Confinement by zero-point motion across flat valleys

(a) A particle in four dimensions has H = −∇² + V with V = x²y²/2 + y²z²/2 + 18y²u² + 18z²u² (ħ²/2m = 1). E₀ is its lowest energy. V vanishes along every axis. Show that the spectrum is discrete all the same, and enclose E₀.
(b) As in (a), with V = x²y²/2 + 8y²z² + 18y²u² + 18z²u².
(c) As in (a), with V = x²y²/2 + 18y²z² + 18y²u² + 18z²u².

Bounds are rounded outwards (lower ones down, upper ones up), and the constant 1.018 is rounded down. Percentage gaps come from the rounded numbers as printed.

(a) Split each term 2kx²y² of V into equal halves. One borrows a share s of y's kinetic energy, with −s∂²/∂y² + kx²y² ≥ √(sk)|x|, and the other borrows likewise from x. What is left separates, and −μ∂²/∂x² + g|x| ≥ 1.018(μg²)^(1/3) by the first zero of Ai′. That operator has a discrete spectrum, so H has too.

Let x lend 9/25, y lend 4/25, z lend 4/25 and u lend 9/25 to each term that contains it. Then
  x: μ = 1 − (9/25) = 16/25, g = √((4/25)·(1/4)) = 1/5, μg² = 16/625
  y: μ = 1 − 3(4/25) = 13/25, g = √((9/25)·(1/4)) + √((4/25)·(1/4)) + √((9/25)·9) = 3/10 + 1/5 + 9/5 = 23/10, μg² = 6877/2500
  z: μ = 1 − 2(4/25) = 17/25, g = √((4/25)·(1/4)) + √((9/25)·9) = 1/5 + 9/5 = 2, μg² = 68/25
  u: μ = 1 − 2(9/25) = 7/25, g = √((4/25)·9) + √((4/25)·9) = 6/5 + 6/5 = 12/5, μg² = 1008/625
so E₀ ≥ 1.018[(16/625)^(1/3) + (6877/2500)^(1/3) + (68/25)^(1/3) + (1008/625)^(1/3)] > 4.34.

Upper bound. Let ψ² be Gaussian with variances (α, β, δ, ε) and mean 0, so that its kinetic energy is 1/(4α) + 1/(4β) + 1/(4δ) + 1/(4ε). Here ⟨V⟩ = αβ/2 + βδ/2 + 18βε + 18δε. With α = 3/2, β = 1/4, δ = 1/4 and ε = 1/6, E₀ ≤ (1/6 + 1 + 1 + 3/2) + (3/16 + 1/32 + 3/4 + 3/4) = 517/96 < 5.39.

So 4.34 ≤ E₀ ≤ 5.39, a gap of 19% of the upper bound.

(b) Let x lend 4/9, y lend 1/9, z lend 1/4 and u lend 1/4 to each term that contains it. Then
  x: μ = 1 − (4/9) = 5/9, g = √((1/9)·(1/4)) = 1/6, μg² = 5/324
  y: μ = 1 − 3(1/9) = 2/3, g = √((4/9)·(1/4)) + √((1/4)·4) + √((1/4)·9) = 1/3 + 1 + 3/2 = 17/6, μg² = 289/54
  z: μ = 1 − 2(1/4) = 1/2, g = √((1/9)·4) + √((1/4)·9) = 2/3 + 3/2 = 13/6, μg² = 169/72
  u: μ = 1 − 2(1/4) = 1/2, g = √((1/9)·9) + √((1/4)·9) = 1 + 3/2 = 5/2, μg² = 25/8
so E₀ ≥ 1.018[(5/324)^(1/3) + (289/54)^(1/3) + (169/72)^(1/3) + (25/8)^(1/3)] > 4.87.

Upper bound. Here ⟨V⟩ = αβ/2 + 8βδ + 18βε + 18δε. With α = 8/5, β = 1/5, δ = 1/5 and ε = 1/5, E₀ ≤ (5/32 + 5/4 + 5/4 + 5/4) + (4/25 + 8/25 + 18/25 + 18/25) = 4661/800 < 5.83.

So 4.87 ≤ E₀ ≤ 5.83, a gap of 16% of the upper bound.

(c) Let x lend 4/9, y lend 1/9, z lend 1/4 and u lend 1/4 to each term that contains it. Then
  x: μ = 1 − (4/9) = 5/9, g = √((1/9)·(1/4)) = 1/6, μg² = 5/324
  y: μ = 1 − 3(1/9) = 2/3, g = √((4/9)·(1/4)) + √((1/4)·9) + √((1/4)·9) = 1/3 + 3/2 + 3/2 = 10/3, μg² = 200/27
  z: μ = 1 − 2(1/4) = 1/2, g = √((1/9)·9) + √((1/4)·9) = 1 + 3/2 = 5/2, μg² = 25/8
  u: μ = 1 − 2(1/4) = 1/2, g = √((1/9)·9) + √((1/4)·9) = 1 + 3/2 = 5/2, μg² = 25/8
so E₀ ≥ 1.018[(5/324)^(1/3) + (200/27)^(1/3) + (25/8)^(1/3) + (25/8)^(1/3)] > 5.21.

Upper bound. Here ⟨V⟩ = αβ/2 + 18βδ + 18βε + 18δε. With α = 5/3, β = 1/6, δ = 1/6 and ε = 1/6, E₀ ≤ (3/20 + 3/2 + 3/2 + 3/2) + (5/36 + 1/2 + 1/2 + 1/2) = 283/45 < 6.29.

So 5.21 ≤ E₀ ≤ 6.29, a gap of 17% of the upper bound.